Binary alloy on the flattened diamond lattice, with V₁, V₂, V₃ and V₅

The infinite flattened diamond lattice has sites (0,0,0), (1,1,1), repeated with periods (0,0,4), (2,0,2) and (0,2,2), with metric R² = 7x² + 7y² + z². Each site has an occupation n = 0 or 1, and H = Σ V nᵢnⱼ, counting each pair once, with couplings labelled by symmetry class. A solute atom has n = 1, and a host atom n = 0.

class | R² | example | pairs per site
1 | 15 | (0,0,0) to (1,1,1) | 2
2 | 16 | (0,0,0) to (0,0,4) | 1
3 | 23 | (0,0,0) to (−1,1,3) | 2
5 | 39 | (0,0,0) to (1,1,5) | 2

Bound the least energy per site E₀ at each concentration θ from 0 to 1/2, for (V₁, V₂, V₃, V₅) = (10, 5, −7, 2), (−10, 5, 8, 7), (10, 9, 1, 1), (3, 2, 1, −1) and (12, 2, 5, −2).

With spatial averages θ = ⟨n⟩ and P = ⟨nᵢnⱼ⟩, the energy per site is E = 2V₁P₁ + V₂P₂ + 2V₃P₃ + 2V₅P₅. An inequality that holds in every state of a small cluster can be averaged over all the cluster's symmetry images. That makes it a linear constraint on these moments in any configuration, periodic or not. Below, a, b, c, … are the values on a cluster's sites, in order, and brackets give the classes of their pairs. Coexisting domains of two structures attain the chord between their points (θ, E). Kanamori's method proves a chord to be E₀ by writing E minus the chord as a sum of nonnegative terms.

For (10, 5, −7, 2), E = 20P₁ + 5P₂ − 14P₃ + 4P₅. A search of periodic cells suggests these structures, with moments (θ, P₁, P₂, P₃, P₅):
I: the pure host; (0, 0, 0, 0, 0); E = 0
II: solute atoms only where z ≡ 0 mod 3 (6-site cell, space group I4₁/amd); (1/3, 0, 0, 1/3, 0); E = −14/3
III: host atoms only where z ≡ 0 mod 3 (6-site cell, space group I4₁/amd); (2/3, 1/3, 1/3, 2/3, 1/3); E = 1/3

On the pair a (0,0,0), b (−1,1,3) [in class 3], L₁ = ⟨b(1−a)⟩ = θ − P₃ ≥ 0.
Chord I–II is exact, as E + 14θ = 14L₁ + 20P₁ + 5P₂ + 4P₅ ≥ 0.
On the triangle a (0,0,0), b (1,1,1), c (0,0,4) [ab in class 1; ac in 2; bc in 3], the integer N = a−b+c has ⟨N⟩ = θ and ⟨N²⟩ = 3θ − 2P₁ + 2P₂ − 2P₃, so N(N−1) ≥ 0 gives L₂ = θ − P₁ + P₂ − P₃ ≥ 0.
On (0,0,−4), (0,0,0), (1,1,1) [bc in 1; ab in 2; ac in 5], (a+b+c−1)(a+b+c−2) ≥ 0 gives L₃ = 1 − 3θ + P₁ + P₂ + P₅ ≥ 0.
On the tetrahedron a (2,0,2), b (1,−1,−1), c (0,0,0), d (1,1,1) [bc, cd, da in 1; ab in 3], one of a = b, b ≠ c, c ≠ d, d ≠ a must fail. Their failure rates obey (2θ − 2P₃) + 3(1 − 2θ + 2P₁) ≥ 1, or L₄ = 1 − 2θ + 3P₁ − P₃ ≥ 0.
Chord II–III is exact, as E − (15θ − 29/3) = (22/3)L₁ + L₂ + 4L₃ + (17/3)L₄ ≥ 0.

A linear program at fixed θ also bounds E₀, starting from the range that the one-site moment leaves each term alone (Fréchet's inequalities). At the θ of II these already give E₀ ≥ −14/3, which it attains. The L add nothing there.

For (−10, 5, 8, 7), E = −20P₁ + 5P₂ + 16P₃ + 14P₅. The candidates are:
I: θ = 0, E = 0
IV: solute atoms only where z ≡ 0, 1, 2 mod 8 (8-site cell, space group P-4m2); (3/8, 1/4, 0, 0, 0); E = −5
V: solute atoms only where z ≡ 0, 1, 2, 3 mod 9 (18-site cell, space group I4₁/amd); (4/9, 1/3, 0, 1/9, 0); E = −44/9
VI: solute atoms only where z ≡ 0, 1, 2, 3, 9 mod 10 (10-site cell, space group I-4m2); (1/2, 2/5, 1/10, 1/5, 0); E = −43/10

On the tetrahedron a (2,0,2), b (1,1,1), c (0,0,0), d (1,−1,−1) [ab, bc, cd in 1; da in 3], one of a = b, b = c, c = d, d ≠ a must fail. Their failure rates obey 3(2θ − 2P₁) + (1 − 2θ + 2P₃) ≥ 1, or L₅ = 2θ − 3P₁ + P₃ ≥ 0.
Chord I–IV is exact, as E + (40/3)θ = (20/3)L₅ + 5P₂ + (28/3)P₃ + 14P₅ ≥ 0.
On the tetrahedron a (0,0,0), b (1,1,1), c (2,0,−2), d (1,−1,3) [ab in 1; bc, da in 3; cd in 5], one of a = b, b ≠ c, c ≠ d, d ≠ a must fail. Their failure rates obey (2θ − 2P₁) + 2(1 − 2θ + 2P₃) + (1 − 2θ + 2P₅) ≥ 1, or L₆ = 1 − 2θ − P₁ + 2P₃ + P₅ ≥ 0.
Chord IV–V is exact, as E − ((8/5)θ − 28/5) = (24/5)L₅ + (28/5)L₆ + 5P₂ + (42/5)P₅ ≥ 0.
Chord V–VI is exact, as E − ((53/5)θ − 48/5) = 5L₂ + (9/5)L₅ + (48/5)L₆ + (22/5)P₅ ≥ 0.
The formation energies E − 15θ are −85/8 (IV), −104/9 (V) and −59/5 (VI). At θ = 1/2 the linear program's bound, with Fréchet's inequalities always kept, drops from −43/10 to −19/4 without L₅ and −35/6 without L₆. No other single L matters there.

For (10, 9, 1, 1), E = 20P₁ + 9P₂ + 2P₃ + 2P₅. The candidates are:
I: θ = 0, E = 0
VII: solute atoms only where x + y − z ≡ 1 mod 8 (4-site cell, space group Cm); (1/4, 0, 0, 0, 0); E = 0
VIII: solute atoms only where z ≡ 0, 2 mod 5 (10-site cell, space group I4₁/amd); (2/5, 0, 0, 1/5, 2/5); E = 6/5
IX: solute atoms only where x + y − z ≡ 0, 5 mod 8 (4-site cell, space group C2/m); (1/2, 1/8, 0, 3/8, 3/8); E = 4

Chord I–VII is exact, as E = 20P₁ + 9P₂ + 2P₃ + 2P₅ ≥ 0.
On the parallelogram a (0,0,0), b (1,1,1), c (0,0,4), d (1,1,5) [ab, cd in 1; ac, bd in 2; bc in 3; ad in 5], N = a+b+c+d has ⟨N⟩ = 4θ and ⟨N²⟩ = 4θ + 4P₁ + 4P₂ + 2P₃ + 2P₅, so (N−1)(N−2) ≥ 0 gives L₇ = 1 − 4θ + 2P₁ + 2P₂ + P₃ + P₅ ≥ 0.
Chord VII–VIII is exact, as E − (8θ − 2) = 2L₇ + 16P₁ + 5P₂ ≥ 0.
On the sites of L₂, (a+b+c−1)(a+b+c−2) ≥ 0 gives L₈ = 1 − 3θ + P₁ + P₂ + P₃ ≥ 0.
Chord VIII–IX is exact, as E − (28θ − 10) = 4L₄ + 2L₇ + 4L₈ + P₂ ≥ 0.
The formation energies E − 33θ are −33/4 (VII), −12 (VIII) and −25/2 (IX). At θ = 1/2 the linear program's bound drops from 4 to 2 without L₄ and 13/4 without L₈. No other single L matters there.

For (3, 2, 1, −1), E = 6P₁ + 2P₂ + 2P₃ − 2P₅. The candidates are:
I: θ = 0, E = 0
X: solute atoms only where z ≡ 0 mod 5 (10-site cell, space group I4₁/amd); (1/5, 0, 0, 0, 1/5); E = −2/5
VIII: θ = 2/5, E = −2/5
XI: host atoms only where z ≡ 0, 2 mod 5 (10-site cell, space group I4₁/amd); (3/5, 1/5, 1/5, 2/5, 3/5); E = 6/5

On (0,0,0), (1,1,5) [in class 5], L₉ = ⟨a(1−b)⟩ = θ − P₅ ≥ 0.
Chord I–X is exact, as E + 2θ = 2L₉ + 6P₁ + 2P₂ + 2P₃ ≥ 0.
On a (1,−1,−1), b (0,0,0), c (1,1,1), d (2,0,2), e (1,−1,3), f (0,0,4), add these lines, whose means follow the arrows:
  a + f − (b + c + d + e) → −2θ
  ab + bc + cd + de + ef → 5P₁
  2(ad + cf) + be → 5P₃
  −3af → −3P₅
  bd + ce − (ac + df) → 0, in a further class 4, with R² = 32
Over 2⁶ states the least sum is −1, so L₁₀ = 1 − 2θ + 5P₁ + 5P₃ − 3P₅ ≥ 0.
Chord X–VIII is exact, as E + 2/5 = (4/5)L₉ + (2/5)L₁₀ + 4P₁ + 2P₂ ≥ 0.
On the sites of L₃, (b+c−a)(b+c−a−1) ≥ 0 gives L₁₁ = θ + P₁ − P₂ − P₅ ≥ 0.
Chord VIII–XI is exact, as E − (8θ − 18/5) = (4/5)L₄ + (14/5)L₈ + (6/5)L₉ + (4/5)L₁₁ ≥ 0.
The formation energies E − 8θ are −2 (X), −18/5 (VIII) and −18/5 (XI).

For (12, 2, 5, −2), E = 24P₁ + 2P₂ + 10P₃ − 4P₅. The candidates are:
I: θ = 0, E = 0
X: θ = 1/5, E = −4/5
XII: solute atoms only where z ≡ 0, 2 mod 7 (14-site cell, space group I4₁/amd); (2/7, 0, 0, 0, 1/7); E = −4/7
XIII: solute atoms only where x ≡ 0 mod 2 (2-site cell, space group I-4m2); (1/2, 0, 1/2, 0, 0); E = 1

Chord I–X is exact, as E + 4θ = 4L₉ + 24P₁ + 2P₂ + 10P₃ ≥ 0.
Chord X–XII is exact, as E − ((8/3)θ − 4/3) = (4/3)L₁₀ + (52/3)P₁ + 2P₂ + (10/3)P₃ ≥ 0.
Chord XII–XIII is exact, as E − ((22/3)θ − 8/3) = L₇ + (5/3)L₁₀ + (41/3)P₁ + (2/3)P₃ ≥ 0.
The formation energies E − 32θ are −36/5 (X), −68/7 (XII) and −15 (XIII).

The searches whose results were kept took 0.08 s, with candidate clusters and inequalities already listed.